A self-gravitating Bose mixture of 2 + 3 particles with masses 1 and 3

In the 3D continuum (ħ = 1), 2 bosons A of mass 1 and 3 bosons B of mass 3 attract through −g/r, with g = 1 for AA, 9 for BB and 3 for AB. Bound the lowest energy E at zero total momentum.

Final and intermediate bounds are rounded outwards (lower ones down, upper ones up). Gaps come from the printed bounds.

1. Sharing the kinetic energy. Give like pairs k = (pᵢ − pⱼ)/2, and unlike ones, with i in A, k = xpᵢ − ypⱼ, where x + y = 1. Each k is conjugate to its pair's separation, so if the kinetic energy is Σ ak², H is a sum of hydrogen atoms, each at least −g²/(4a). Let S and S′ be each species' sum of p², and ±Q its total momentum. Then Σ k² is (2S − Q²)/4 over AA, (3S′ − Q²)/4 over BB, and 3x²S + 2y²S′ + 2xyQ² over AB. Matching the kinetic energy fixes the three a. The best x below comes from a scan.
x = 1/2: 0.56(2S − Q²)/4 + (2/75)(3S′ − Q²)/4 + (22/75)(3S/4 + S′/2 + Q²/2) = S/2 + S′/6,
so E ≥ −(1²/0.56 + 3·9²/(2/75) + 6·3²/(22/75))/4 ≥ −2324.6.
x = 3/4: (2/11)(2S − Q²)/4 + (2/11)(3S′ − Q²)/4 + (8/33)(27S/16 + S′/8 + 3Q²/8) = S/2 + S′/6,
so E ≥ −(1²/(2/11) + 3·9²/(2/11) + 6·3²/(8/33))/4 = −6259/16 ≥ −391.2.
x = 5/6: (14/289)(2S − Q²)/4 + (178/867)(3S′ − Q²)/4 + (66/289)(25S/12 + S′/18 + 5Q²/18) = S/2 + S′/6,
so E ≥ −(1²/(14/289) + 3·9²/(178/867) + 6·3²/(66/289))/4 ≥ −360.2.

2. Local energy. For ψ > 0, E is at least the least Hψ/ψ (Barta). Take a product of e^(−cr) over pairs, with c = μg and μ the reduced mass. Every 1/r cancels, each pair leaves −c²/(2μ), and each angle leaves −w cos θ, with w the product of the corner's two c over its mass. Maximize each triangle's three angles together. With unit vectors eᵢ along the opposite sides, taken round the triangle, Σ wᵢ cos θᵢ = w₁w₂w₃(Σ 1/wᵢ² − |Σ eᵢ/wᵢ|²)/2. Drop the square, unless one 1/w outweighs the other two: then the maximum is on a line, the two larger w less the smallest. Here c = 1/2 for AA, 27/2 for BB and 9/4 for AB, and the pairs leave −1/4 − 3·(243/4) − 6·(27/8) = −811/4.
Three triangles AAB: w = 9/8, 9/8, 27/16 give at most ((27/16)·(9/8)/(9/8) + (27/16)·(9/8)/(9/8) + (9/8)·(9/8)/(27/16))/2 ≤ 2.063
Six triangles ABB: w = 81/16, 81/8, 81/8 give at most 81/8 + 81/8 − 81/16 ≤ 15.19
One triangle BBB: w = 243/4, 243/4, 243/4 give at most 3·(243/4)/2 ≤ 91.13
So E ≥ −811/4 − 3·2.063 − 6·15.19 − 91.13 ≥ −391.3.

3. Product states. Any state bounds E from above, by −V²/(4T) after the best dilation, where V is its attraction and T its kinetic energy less the centre of mass's. N particles of mass m add N(1/m − 1/11)⟨p²⟩/2 to T. Clouds from e^(−ar) and e^(−br) have ⟨1/r₁₂⟩ = ab(a² + 3ab + b²)/(a + b)³, which is 5a/8 at a = b. For e^(−ar²/2) and e^(−br²/2) it's 2√(ab/(π(a + b))). T is 10/11 of an A's ⟨p²⟩ plus 4/11 of a B's.
With A in e^(−r) and B in e^(−3r), T = 10/11 + (4/11)·9 = 46/11 and V = 5·1/8 + 27·5·3/8 + 18·3·(1² + 3·3 + 3²)/4³ ≥ 67.281. So E ≤ −67.281²/(4·(46/11)) ≤ −270.6.
With A in e^(−r²/2) and B in e^(−9r²/2), T = 1.5·(10/11 + (4/11)·9) = 69/11 and V = (2/√π)(√(1/2) + 27·√(9/2) + 18·√0.9) ≥ 84.695. So E ≤ −84.695²/(4·(69/11)) ≤ −285.8.

Result: −360.2 ≤ E ≤ −285.8. Relative to the trial state's total binding, 285.8, the gaps are 713% (shared kinetic energy at x = 1/2), 36.9% (shared kinetic energy at x = 3/4), 26.0% (shared kinetic energy at x = 5/6) and 36.9% (local energy). Alone, each species' energy is at least −N²(N − 1)mg²/16 (Hall–Post), or −1/4 − 2187/8 in all, so mixing gains at least 12.1.

Second case. 2 bosons A of mass 1 and 3 bosons B of mass 3 attract through −g/r, with g = 1 for AA, 1 for BB and 1 for AB.

1. Sharing the kinetic energy.
x = 1/2: 0.56(2S − Q²)/4 + (2/75)(3S′ − Q²)/4 + (22/75)(3S/4 + S′/2 + Q²/2) = S/2 + S′/6,
so E ≥ −(1²/0.56 + 3·1²/(2/75) + 6·1²/(22/75))/4 = −10375/308 ≥ −33.69.
x = 3/4: (2/11)(2S − Q²)/4 + (2/11)(3S′ − Q²)/4 + (8/33)(27S/16 + S′/8 + 3Q²/8) = S/2 + S′/6,
so E ≥ −(1²/(2/11) + 3·1²/(2/11) + 6·1²/(8/33))/4 = −187/16 ≥ −11.69.
x = 0.7: (190/729)(2S − Q²)/4 + (118/729)(3S′ − Q²)/4 + (550/2187)(1.47S + 0.18S′ + 0.42Q²) = S/2 + S′/6,
so E ≥ −(1²/(190/729) + 3·1²/(118/729) + 6·1²/(550/2187))/4 ≥ −11.56.

2. Local energy. Here c = 1/2 for AA, 3/2 for BB and 3/4 for AB, and the pairs leave −1/4 − 3·(3/4) − 6·(3/8) = −19/4.
Three triangles AAB: w = 3/8, 3/8, 3/16 give at most 3/8 + 3/8 − 3/16 = 0.5625
Six triangles ABB: w = 9/16, 3/8, 3/8 give at most ((9/16)·(3/8)/(3/8) + (9/16)·(3/8)/(3/8) + (3/8)·(3/8)/(9/16))/2 = 0.6875
One triangle BBB: w = 3/4, 3/4, 3/4 give at most 3·(3/4)/2 = 1.125
So E ≥ −19/4 − 3·0.5625 − 6·0.6875 − 1.125 = −187/16 ≥ −11.69.

3. Product states. T is 10/11 of an A's ⟨p²⟩ plus 4/11 of a B's.
With A in e^(−4r) and B in e^(−7r), T = (10/11)·16 + (4/11)·49 = 356/11 and V = 5·4/8 + 3·5·7/8 + 6·4·7·(4² + 3·4·7 + 7²)/11³ ≥ 34.431. So E ≤ −34.431²/(4·(356/11)) ≤ −9.15.
With A in e^(−3r²/2) and B in e^(−4r²), T = 1.5·((10/11)·3 + (4/11)·8) = 93/11 and V = (2/√π)(√(3/2) + 3·√4 + 6·√(24/11)) ≥ 18.152. So E ≤ −18.152²/(4·(93/11)) ≤ −9.74.

Result: −11.56 ≤ E ≤ −9.74. Relative to the trial state's total binding, 9.74, the gaps are 246% (shared kinetic energy at x = 1/2), 20.0% (shared kinetic energy at x = 3/4), 18.7% (shared kinetic energy at x = 0.7) and 20.0% (local energy). Alone, each species' energy is at least −N²(N − 1)mg²/16 (Hall–Post), or −1/4 − 27/8 in all, so mixing gains at least 6.11.

Third case. 2 bosons A of mass 1 and 3 bosons B of mass 3 attract through −g/r, with g = 1 for AA, 2 for BB and 3 for AB.

1. Sharing the kinetic energy.
x = 1/2: 0.56(2S − Q²)/4 + (2/75)(3S′ − Q²)/4 + (22/75)(3S/4 + S′/2 + Q²/2) = S/2 + S′/6,
so E ≥ −(1²/0.56 + 3·2²/(2/75) + 6·3²/(22/75))/4 = −97925/616 ≥ −158.97.
x = 3/4: (2/11)(2S − Q²)/4 + (2/11)(3S′ − Q²)/4 + (8/33)(27S/16 + S′/8 + 3Q²/8) = S/2 + S′/6,
so E ≥ −(1²/(2/11) + 3·2²/(2/11) + 6·3²/(8/33))/4 = −1177/16 ≥ −73.57.
x = 0.7: (190/729)(2S − Q²)/4 + (118/729)(3S′ − Q²)/4 + (550/2187)(1.47S + 0.18S′ + 0.42Q²) = S/2 + S′/6,
so E ≥ −(1²/(190/729) + 3·2²/(118/729) + 6·3²/(550/2187))/4 ≥ −73.18.

2. Local energy. Here c = 1/2 for AA, 3 for BB and 9/4 for AB, and the pairs leave −1/4 − 3·3 − 6·(27/8) = −59/2.
Three triangles AAB: w = 9/8, 9/8, 27/16 give at most ((27/16)·(9/8)/(9/8) + (27/16)·(9/8)/(9/8) + (9/8)·(9/8)/(27/16))/2 ≤ 2.063
Six triangles ABB: w = 81/16, 9/4, 9/4 give at most ((81/16)·(9/4)/(9/4) + (81/16)·(9/4)/(9/4) + (9/4)·(9/4)/(81/16))/2 ≤ 5.563
One triangle BBB: w = 3, 3, 3 give at most 3·3/2 = 4.5
So E ≥ −59/2 − 3·2.063 − 6·5.563 − 4.5 ≥ −73.57.

3. Product states. T is 10/11 of an A's ⟨p²⟩ plus 4/11 of a B's.
With A in e^(−3r) and B in e^(−5r), T = (10/11)·9 + (4/11)·25 = 190/11 and V = 5·3/8 + 6·5·5/8 + 18·3·5·(3² + 3·3·5 + 5²)/8³ ≥ 62.285. So E ≤ −62.285²/(4·(190/11)) ≤ −56.14.
With A in e^(−r²) and B in e^(−5r²/2), T = 1.5·((10/11)·2 + (4/11)·5) = 60/11 and V = (2/√π)(√1 + 6·√(5/2) + 18·√(10/7)) ≥ 36.109. So E ≤ −36.109²/(4·(60/11)) ≤ −59.76.

Result: −73.18 ≤ E ≤ −59.76. Relative to the trial state's total binding, 59.76, the gaps are 166% (shared kinetic energy at x = 1/2), 23.1% (shared kinetic energy at x = 3/4), 22.5% (shared kinetic energy at x = 0.7) and 23.1% (local energy). Alone, each species' energy is at least −N²(N − 1)mg²/16 (Hall–Post), or −1/4 − 27/2 in all, so mixing gains at least 46.01.